Is the CCSD density matrix that of any state? Vinylketene (C₄H₄O) with C2–H1 at 1.6 Å, (10e, 9o)

The model geometry is planar Cs, with these bond lengths in Å: C1–O 1.16; C1–C2 1.30; C2–C3 1.45; C3–C4 1.33; C2–H1 1.08; C3–H2 1.08; C4–H3 1.08; C4–H4 1.08. Angles: O–C1–C2 180°, C1–C2–C3 124°, C4–C3–C2 124°, H1–C2–C3 118°, H2–C3–C2 116°, H3–C4–C3 121°, H4–C4–C3 122°. Dihedrals: C1–C2–C3–C4 180°, H3–C4–C3–C2 180°. From there C2–H1 is set to 1.6 Å, the pieces moving rigidly. H is the Coulomb Hamiltonian of 10 electrons in the 9 natural orbitals of a ¹A′ CASSCF/6-31G solution, with 13 inner orbitals (13 a′) kept full. This finite model is defined by its integrals in double precision, and its lower bounds say nothing about the continuum.

Orbitals (Cs labels; main atomic weights):
1 (a″): π(C1–O); O 2p 54%, C1 2p 37%
2 (a″): π(C1–C2, C2–C3); C2 2p 48%, O 2p 26%
3 (a′): in-plane π(C1–O); O 2p 50%, C1 2p 34%
4 (a′): σ(C2–H1); H1 1s 41%, C2 2p 32%
5 (a″): π(C3–C4); C4 2p 49%, C3 2p 33%
6 (a″): π*(C3–C4); C4 2p 38%, C3 2p 28%, C1 2p 22%
7 (a′): σ*(C2–H1); H1 1s 44%, C1/C2 2p 34%
8 (a″): π*(C–O, C–C); C2 2p 33%, C1 2p 28%, C3 2p 22%
9 (a′): in-plane π*(C1–O); C1 2p 45%, O 2p 17%, C2 2p 17%

The determinant Φ with occupations |222220000⟩ lies at −228.4116 hartree. E is H's lowest singlet eigenvalue, in millihartree (mEh) from there, and −E will be called the correlation energy. Which positivity conditions do the CCSD moments break, and does that take the CCSD energy below E?

Energy bounds are rounded outwards (lower ones down, upper ones up), and the Hartree–Fock, MP2, CCSD and CCSD(T) energies towards E. The bounds' gaps, and the percentages that follow, come from the printed numbers.

⟨H⟩ is linear in the one- and two-electron density matrices (the moments), so its minimum under conditions that every state obeys is a lower bound, here certified in interval arithmetic. The minimizing moments are called the optimum. With annihilators a, occupations n = a†a and their total N, ⟨B†B⟩ ≥ 0 for any linear combination B of monomials aa (D), a†a† (Q) or a†a (G). For aaa (T1) or a†aa (T2), the three-electron terms cancel in ⟨B†B + BB†⟩ ≥ 0. The moments are spin-invariant, and obey the sum rules ⟨X(N − 10)⟩ = ⟨XS_z⟩ = 0 for X = 1 or a†a.

Full CI (2,676 ¹A′ functions) gives a state Ψ with the leading weights |222220000⟩ 0.849, |222202000⟩ 0.028, |222020200⟩ 0.023, |212211010⟩ 0.012, |221120101⟩ 0.011, |222201010⟩ 0.0058. Ψ proves E ≤ −151.560 and is numerically exact, so a lower bound's gap to that is its own slack. MP2, CCSD (iterated from the CISD amplitudes) and CCSD(T) are floating-point values for the same H, on the restricted Hartree–Fock solution that Φ relaxes to. Its HOMO–LUMO gap is 0.47 hartree. In mEh from Φ, it lies at −1.324, MP2 at −104.987, CCSD at −146.526 and CCSD(T) at −150.631.

The CCSD moments are symmetrized matrix elements between its left (Λ) and right states. They obey the sum rules and give its energy, but since the two states differ, squares need not be positive. Like the optima, they are uncertified. In this selection, n with no arrow counts both spins, and S is an orbital's spin.
rounded mean of | Ψ | CCSD | DQG+T1+T2 | DQG
n₁ | 1.979 | 1.983 | 1.978 | 1.965
n₂ | 1.951 | 1.957 | 1.949 | 1.932
n₃ | 1.940 | 1.944 | 1.939 | 1.931
n₄ | 1.910 | 1.915 | 1.908 | 1.899
n₅ | 1.900 | 1.904 | 1.899 | 1.884
n₆ | 0.106 | 0.098 | 0.108 | 0.120
n₇ | 0.095 | 0.089 | 0.098 | 0.136
n₈ | 0.063 | 0.056 | 0.064 | 0.068
n₉ | 0.056 | 0.053 | 0.057 | 0.066
a†₆↑a†₆↓a₅↓a₅↑ | −0.170 | −0.168 | −0.171 | −0.183
a†₇↑a†₇↓a₄↓a₄↑ | −0.153 | −0.149 | −0.154 | −0.172
a†₈↑a†₈↓a₂↓a₂↑ | −0.077 | −0.076 | −0.078 | −0.109
S₆·S₈ | −0.017 | −0.017 | −0.017 | −0.010
S₇·S₉ | −0.016 | −0.016 | −0.016 | −0.013

An eigenvalue is the least value of a condition's mean square over B with coefficients of norm 1. For the CCSD moments:
condition | eigenvalue | its operator B
D | −0.00017 | 0.79 a₉↓a₉↑ + 0.38 a₉↓a₇↑ − 0.38 a₉↑a₇↓ − 0.25 a₈↓a₈↑ + 0.13 a₇↓a₇↑ + …
Q | −0.00020 | 0.79 a†₂↑a†₂↓ + 0.42 a†₁↑a†₁↓ − 0.19 a†₄↑a†₄↓ − 0.16 a†₃↑a†₃↓ + 0.15 a†₂↑a†₅↓ + …
G | −0.00024 | 0.36 a†₅↑a₈↑ − 0.36 a†₅↓a₈↓ − 0.34 a†₂↑a₆↑ + 0.34 a†₂↓a₆↓ − 0.30 a†₄↑a₉↑ + …
T1 | −0.00011 | 0.37 a₉↑a₈↑a₁↓ − 0.37 a₉↑a₈↓a₁↑ − 0.32 a₉↑a₆↑a₁↓ + 0.29 a₉↑a₆↓a₁↑ − 0.28 a₈↓a₇↑a₁↑ + …
T2 | −0.00067 | 0.35 n₆↓a₆↑ + 0.34 n₈↓a₆↑ − 0.25 n₅↑a₆↑ − 0.24 n₅↓a₆↑ − 0.20 a†₂↓a₈↑a₅↓ + …

CCSD violates D, for example on orbitals 1 [π(C1–O)], 2 [π(C1–C2, C2–C3)], 5 [π(C3–C4)], 6 [π*(C3–C4)] and 8 [π*(C–O, C–C)]. Take B₁ = a₂↑a₁↑, B₂ = a₅↑a₂↑ and B₃ = a₈↑a₆↑.
rounded mean of | Ψ | CCSD
B₁†B₁ = n₁↑n₂↑ | 0.965094 | 0.970237
B₂†B₂ = n₂↑n₅↑ | 0.927115 | 0.930876
B₃†B₃ = n₆↑n₈↑ | 0.001914 | 0.000346
B₁†B₂ = −n₂↑a†₁↑a₅↑ | −0.000061 | 0.000637
B₁†B₃ = a†₁↑a†₂↑a₈↑a₆↑ | −0.004050 | −0.004017
B₂†B₃ = a†₂↑a†₅↑a₈↑a₆↑ | 0.018353 | 0.018016
For B = B₁ − 3B₂ + 148B₃, the last column gives ⟨B†B⟩ = 0.970237 + 9×0.930876 + 21904×0.000346 − 6×0.000637 − 296×0.004017 − 888×0.018016 = −0.264157, against 33.737487 in Ψ.

CCSD violates Q, for example on orbitals 2 [π(C1–C2, C2–C3)], 5 [π(C3–C4)], 6 [π*(C3–C4)] and 8 [π*(C–O, C–C)]. Take B₁ = a†₆↑a†₈↑ and B₂ = a†₂↑a†₅↑.
rounded mean of | Ψ | CCSD
B₁†B₁ = (1−n₆↑)(1−n₈↑) = 1 − n₆↑ − n₈↑ + n₆↑n₈↑ | 0.917525 | 0.922948
B₂†B₂ = (1−n₂↑)(1−n₅↑) = 1 − n₂↑ − n₅↑ + n₂↑n₅↑ | 0.001465 | 0.000336
B₁†B₂ = a₈↑a₆↑a†₂↑a†₅↑ = a†₂↑a†₅↑a₈↑a₆↑ | 0.018353 | 0.018016
In the last column the cross term's size exceeds the Cauchy–Schwarz limit √(0.922948×0.000336) = 0.017610. For B = B₁ − 46B₂, ⟨B†B⟩ = 0.922948 + 2116×0.000336 − 92×0.018016 = −0.023548, against 2.328989 in Ψ.

CCSD violates G, for example on orbitals 1 [π(C1–O)], 2 [π(C1–C2, C2–C3)], 7 [σ*(C2–H1)] and 9 [in-plane π*(C1–O)]. Take B₁ = a†₁↑a₉↓, B₂ = a†₁↑a₇↓ and B₃ = a†₂↑a₇↓.
rounded mean of | Ψ | CCSD
B₁†B₁ = (1−n₁↑)n₉↓ = n₉↓ − n₁↑n₉↓ | 0.002899 | 0.002111
B₂†B₂ = (1−n₁↑)n₇↓ = n₇↓ − n₁↑n₇↓ | 0.002119 | 0.001201
B₃†B₃ = (1−n₂↑)n₇↓ = n₇↓ − n₂↑n₇↓ | 0.002291 | 0.001003
B₁†B₂ = (1 − n₁↑)a†₉↓a₇↓ | −0.001964 | −0.001509
B₁†B₃ = a†₉↓a₁↑a†₂↑a₇↓ = −a†₂↑a†₉↓a₇↓a₁↑ | 0.001559 | 0.001272
B₂†B₃ = −n₇↓a†₂↑a₁↑ | −0.001032 | −0.000725
For B = 6B₁ + 5B₂ − 4B₃, the last column gives ⟨B†B⟩ = 36×0.002111 + 25×0.001201 + 16×0.001003 − 60×0.001509 − 48×0.001272 + 40×0.000725 = −0.000527, against 0.042603 in Ψ.

The lower bounds L are:
conditions | L | gap over −E | seconds
DQ | −1375.396 | 807% | 0.4
DQG | −171.631 | 13% | 0.5
DQG+T1 | −160.652 | 6.0% | 1.2
DQG+T1+T2 | −152.556 | 0.66% | 12
Each comes with an identity ⟨H⟩ − L = a sum of squares, which holds for any moments that obey the sum rules. Split by condition, the certificates found give, in mEh:
certificate | moments | D | Q | G | T1 | T2 | rounding | ⟨H⟩ − L
DQ | Ψ | 185.355 | 1038.479 | – | – | – | 0.002 | 1223.836
DQ | CCSD | 182.420 | 1046.449 | – | – | – | 0.001 | 1228.870
DQG | Ψ | 1.679 | 3.691 | 14.700 | – | – | 0.001 | 20.071
DQG | CCSD | 1.672 | 3.983 | 19.449 | – | – | 0.001 | 25.105
DQG+T1 | Ψ | 0.282 | 0.878 | 3.740 | 4.191 | – | 0.001 | 9.092
DQG+T1 | CCSD | 0.309 | 1.435 | 8.112 | 4.270 | – | 0.000 | 14.126
DQG+T1+T2 | Ψ | 0.015 | 0.020 | 0.218 | 0.013 | 0.728 | 0.002 | 0.996
DQG+T1+T2 | CCSD | 0.047 | 0.050 | 0.694 | 0.020 | 5.219 | 0.000 | 6.030

CCSD is at least 5.034 mEh above E (about 3.3% of −E), although no state has its moments. CCSD(T) is at least 0.929 mEh above E (about 0.61% of −E). MP2 is at least 46.573 mEh above E (about 31% of −E).